Two electrons in an oblate quantum dot

Two electrons in a trap with frequencies 1, 1 and 2 have the relative Hamiltonian H = p² + ¼[x² + y² + 4z²] + λ/r on ℝ³, in oscillator units, with λ = 9. E₁ ≤ E₂ ≤ … are its singlet levels that are even in z, with angular momentum 2 about that axis.

Bounds, including ρ, are rounded outwards (lower ones down, upper ones up). Gaps come from the printed numbers.

At λ = 0, the levels 2(i + ½) + (j + 1), with i even and j = 2, 4, …, begin with 4 at (0, 2), 6 at (0, 4), 8 at (0, 6), 8 at (2, 2), 10 at (0, 8), 10 at (2, 4) and 12 at (0, 10). The tangent 9/r ≥ 13.5/3.14 − 4.5r²/3.14³ takes 0.5814 off each squared trap frequency, leaving modes 1.8489 and 0.6470. So E₁ ≥ 7.164 from 4.2994 + 0.5 × 1.8489 + 3 × 0.6470 and E₂ ≥ 8.458 from 4.2994 + 0.5 × 1.8489 + 5 × 0.6470.

Trial functions are rᵏ Y(l, m = 2) exp(−0.35r²), with θ the angle from the z axis and |l| ≤ k ≤ D. H sends rᵏ to [l(l + 1) − k(k + 1)]rᵏ⁻² + λrᵏ⁻¹ + (1.4k + 2.1)rᵏ + (−0.24 + 0.75 cos²θ)rᵏ⁺², and between l = 2, 4 and 6, cos²θ has diagonal 1/7, 31/77, 5/11 and couplings √(4/147) and √(224/4719).

Levels rise with λ, and if Eₙ₊₁ ≥ ρ, a state with mean η < ρ and variance σ² proves Eₙ ≥ η − σ²/(ρ − η). So start from E₇ ≥ 12, and raise λ while the Ritz value of E₆ (D = 28) stays under that.
λ | Ritz values just below η | η − σ²/(ρ − η) | from here on
5.5 | 8.07, 9.90, 10.02, 11.75 | 11.9076 − (3.4×10⁻⁹)/(12 − 11.9076) | E₆ ≥ 11.907
5.75 | 6.32, 8.16, 9.99, 10.10 | 11.8223 − (5.6×10⁻¹⁰)/(11.907 − 11.8223) | E₅ ≥ 11.822
9 | 7.47, 9.27, 11.04 | 11.1882 − (1.4×10⁻¹⁰)/(11.822 − 11.1882) | E₄ ≥ 11.188

At λ = 9, take ρ = 11.188. On the lowest three Ritz vectors, each negative eigenvalue μ of H − ρ against (H − ρ)² gives one of Lehmann's lower bounds ρ + 1/μ, from E₃ down. E₁'s gap is relative to its Coulomb shift 3.47.
D | functions | E₃ | E₂ | E₁ | σ² for E₁ | gap | time
4 | 4 | [7.74, 11.98] | [3.15, 10.60] | ≤ 7.655 | 0.76 | – | 6 ms
6 | 9 | [8.77, 11.30] | [7.42, 9.56] | ≤ 7.493 | 0.15 | – | 8 ms
8 | 16 | [9.19, 11.12] | [7.46, 9.32] | [6.21, 7.48] | 0.019 | 37% | 10 ms
12 | 36 | [10.75, 11.05] | [9.2688, 9.2726] | [7.469806, 7.469844] | 0.00013 | 0.0011% | 20 ms
16 | 64 | [11.0339, 11.0379] | [9.272079, 9.272104] | [7.46983473, 7.46983488] | 5.4×10⁻⁷ | 4.3×10⁻⁶% | 40 ms
24 | 144 | [11.03780792, 11.03780808] | [9.272101061, 9.272101063] | [7.469834849, 7.469834850] | 4.0×10⁻¹² | 2.9×10⁻⁸% | 0.10 s
For E₁ alone, ρ = 8.458 would have served too. E₁'s trial state has weights 0.8825, 0.1060, 0.0105, 0.0008 in l = 2, 4, 6, 8, and under 0.0001 in each other l.